Boundary terms in a cluster bound for the t–J model on a two-dimensional net with triangles, four-rings and two sites per cell at n = 3/4

Spin-½ electrons move on an infinite two-dimensional lattice with sites A and B in each cell, and the operators c are projected so that no site is doubly occupied. Each cell's bonds, with the far end's cell offset in brackets, are of three types:
  α: A–B, A–B(1,1)
  β: B–B(0,1)
  γ: B–B(1,1)
Coordination numbers are 2 for A, and 6 for B.

  H = Σ_bonds [−t T_ij + J(S_i·S_j − (1/4) n_i n_j)],

with T_ij = Σ_σ (c†_iσ c_jσ + h.c.), n_i = n_i↑ + n_i↓ and S_i the spin at i. Here t = −1 and J = 1. There are n = 3/4 electrons per site, or 3/2 per cell, and e is the ground-state energy per site.

Take the cluster A00 B00 B10 A11 B11 B22, with sites numbered 1 to 6 in that order. Sites are named by position, so B10 is site B of cell (1,0). Which equalities between the means of equivalent operators raise its lower bound on e most, starting from equal weights?

Bounds are rounded outwards (lower ones down, upper ones up). Gaps and percentages come from the printed numbers.

Averaging a ground state over the lattice's symmetries keeps its energy and gives equivalent terms equal means. So if a cluster operator h has the same total coefficient, for each type of term, as one cell of H − μ Σ n_i, then 2e − 1.5μ = ⟨h⟩, which is at least the lowest level λ of h over all sectors of particle number and Sᶻ. Each bound has its own best μ, and a cluster's means refer to a mixture of the lowest states of h with the right density. The cluster has the bonds α 12 15 45 46, β 35, γ 25 56. Equal weights give
  h = 0.5(T_12 + T_15 + T_25 + T_45 + T_46 + T_56) + T_35 + 0.5(S_1·S_2 + S_1·S_5 + S_2·S_5 + S_4·S_5 + S_4·S_6 + S_5·S_6) − 0.125(n_1 n_2 + n_1 n_5 + n_2 n_5 + n_4 n_5 + n_4 n_6 + n_5 n_6) + S_3·S_5 − 0.25 n_3 n_5 − μ[0.5(n_1 + n_4) + 0.25(n_2 + n_3 + n_5 + n_6)],
and e ≥ −1.3725 at μ ≈ 0.24. The largest sector has 90 states. Some of the means that should agree are (uncertified)
  T_12 −0.544, T_15 −0.273;
  S_1·S_2 −0.142, S_1·S_5 −0.053;
  n_1 n_2 0.444, n_1 n_5 0.556;
  n_2 0.701, n_3 0.838, n_5 0.789.

Upper bounds come from trial states. Uncorrelated sites, filled at random, have energy −0.28125. A Fermi sea with one fixed spin direction on each site in a doubled cell (a net spin of 0.12 per site, densities that differ by up to 0.27 on equivalent sites) gives e ≤ −0.8376. Separate strips holding 11/12 of the bonds, in matrix-product states of bond dimension 120, give e ≤ −1.0462. A gap is the distance from a lower bound to −1.0462, relative to the energy −0.28125 + 1.0462 ≈ 0.7650 gained over the uncorrelated sites.

If operators F and G are equivalent in the lattice, a multiple of F − G may be added to h, and the best one forces ⟨F⟩ = ⟨G⟩. Below, operators are averaged over the permutations generated by (1 4)(2 6). For the five types of operator whose means disagree most, among simple ones on up to three orbitals, imposing just the most violated relation gives
  T_15 − T_12, with mean 0.271: e ≥ −1.3583;
  n_2 T_15 − n_5 T_12, with mean 0.220: e ≥ −1.3626;
  n_3 − n_2, with mean 0.137: e ≥ −1.3667;
  n_1 n_5 − n_1 n_2, with mean 0.112: e ≥ −1.3666;
  n_2 S_1·S_5 − n_5 S_1·S_2, with mean 0.098: e ≥ −1.3610.
Each step below makes such trials and keeps the best, reoptimizing all coefficients. An arrow is a translation, and ~ another symmetry.
step | F | G | their sites | ⟨F⟩, ⟨G⟩ before | both after | lower bound | its rise as a share of the starting gap
1 | T_15 | T_12 | A00 B11 ~ A00 B00 | −0.273, −0.544 | −0.422 | −1.3583 | 4.4%
2 | S_1·S_5 | S_1·S_2 | A00 B11 ~ A00 B00 | −0.067, −0.208 | −0.120 | −1.3415 | 5.1%
3 | n_5 T_12 | n_2 T_15 | B11 A00 B00 ~ B00 A00 B11 | −0.334, −0.394 | −0.340 | −1.3229 | 5.7%
4 | n_2 | n_3 | B00 → B10 | 0.746, 0.689 | 0.725 | −1.3218 | 0.3%
5 | n_5 S_1·S_2 | n_2 S_1·S_5 | B11 A00 B00 ~ B00 A00 B11 | −0.085, −0.095 | −0.089 | −1.3213 | 0.2%
6 | n_3 | n_5 | B10 → B11 | 0.725, 0.717 | 0.722 | −1.3211 | 0.1%

At step 3 the largest mismatch, 0.126 between n_2 and n_3, would have gained 0.0080, against 0.0186 for the one kept. Steps 3 and 5 bring in operators that h did not contain. Rounded to three decimals, the final certificate, at μ = 0.233, adds to h
  1.021(T_15 − T_12) + 0.693(S_1·S_5 − S_1·S_2) + 0.589(n_5 T_12 − n_2 T_15) + 0.127(n_2 − n_3) + 0.202(n_5 S_1·S_2 − n_2 S_1·S_5) + 0.075(n_3 − n_5).
With 0, 1, 2, … electrons the lowest levels are about 0.00, −2.00, −2.87, −2.94, −2.992, −2.992, −2.63. The proved minimum gives e ≥ [−2.9919 + 0.233 × 1.5]/2 = −1.3212. A separate certificate, not shown, has less rounded coefficients, and its own minimum over all particle numbers gives −1.3211.

Optimizing the weights of H's terms imposes 5 relations and gives −1.3227. Whole families, with S_ij = ½ c†_i σ c_j + h.c. (σ being the Pauli matrices), add to that:
family | more relations | lower bound | share of that gap closed
+ n_k T_ij | 1 | −1.3216 | 0.4%
+ S_k·S_ij | 1 | −1.3219 | 0.3%
+ n_k S_i·S_j | 1 | −1.3223 | 0.1%
+ the families on up to three orbitals together | 3 | −1.3211 | 0.6%
The single families' largest mismatches at the optimized weights are n_5 T_12 −0.344 against n_2 T_15 −0.355; S_2·S_15 0.005 against S_5·S_12 −0.009; n_5 S_1·S_2 −0.087 against n_2 S_1·S_5 −0.095.
The last row took 0.1 s from a warm start, and the six chosen relations reach 100% of its gain over their starting point.

The gap 0.2749 of the best bound splits among the terms of H by the difference of their uncertified means:
term | coefficient per site | mean in the bound | in the best trial state | part of the gap
T_ij on α bonds | 1 | −0.391 | −0.384 | 0.007
S_i·S_j on α bonds | 1 | −0.116 | −0.147 | −0.031
n_i n_j on α bonds | −0.25 | 0.516 | 0.519 | −0.001
T_ij on β bonds | 0.5 | −0.506 | −0.175 | 0.166
S_i·S_j on β bonds | 0.5 | −0.309 | −0.124 | 0.093
n_i n_j on β bonds | −0.125 | 0.466 | 0.593 | −0.016
T_ij on γ bonds | 0.5 | −0.276 | −0.138 | 0.069
S_i·S_j on γ bonds | 0.5 | −0.040 | −0.041 | −0.001
n_i n_j on γ bonds | −0.125 | 0.495 | 0.586 | −0.011

Result: −1.3211 ≤ e ≤ −1.0462, a gap of 36%. The lower bound comes from the separate certificate for step 6. The best mean-field energy found, −0.8376, is too high by 0.2086 to 0.4835.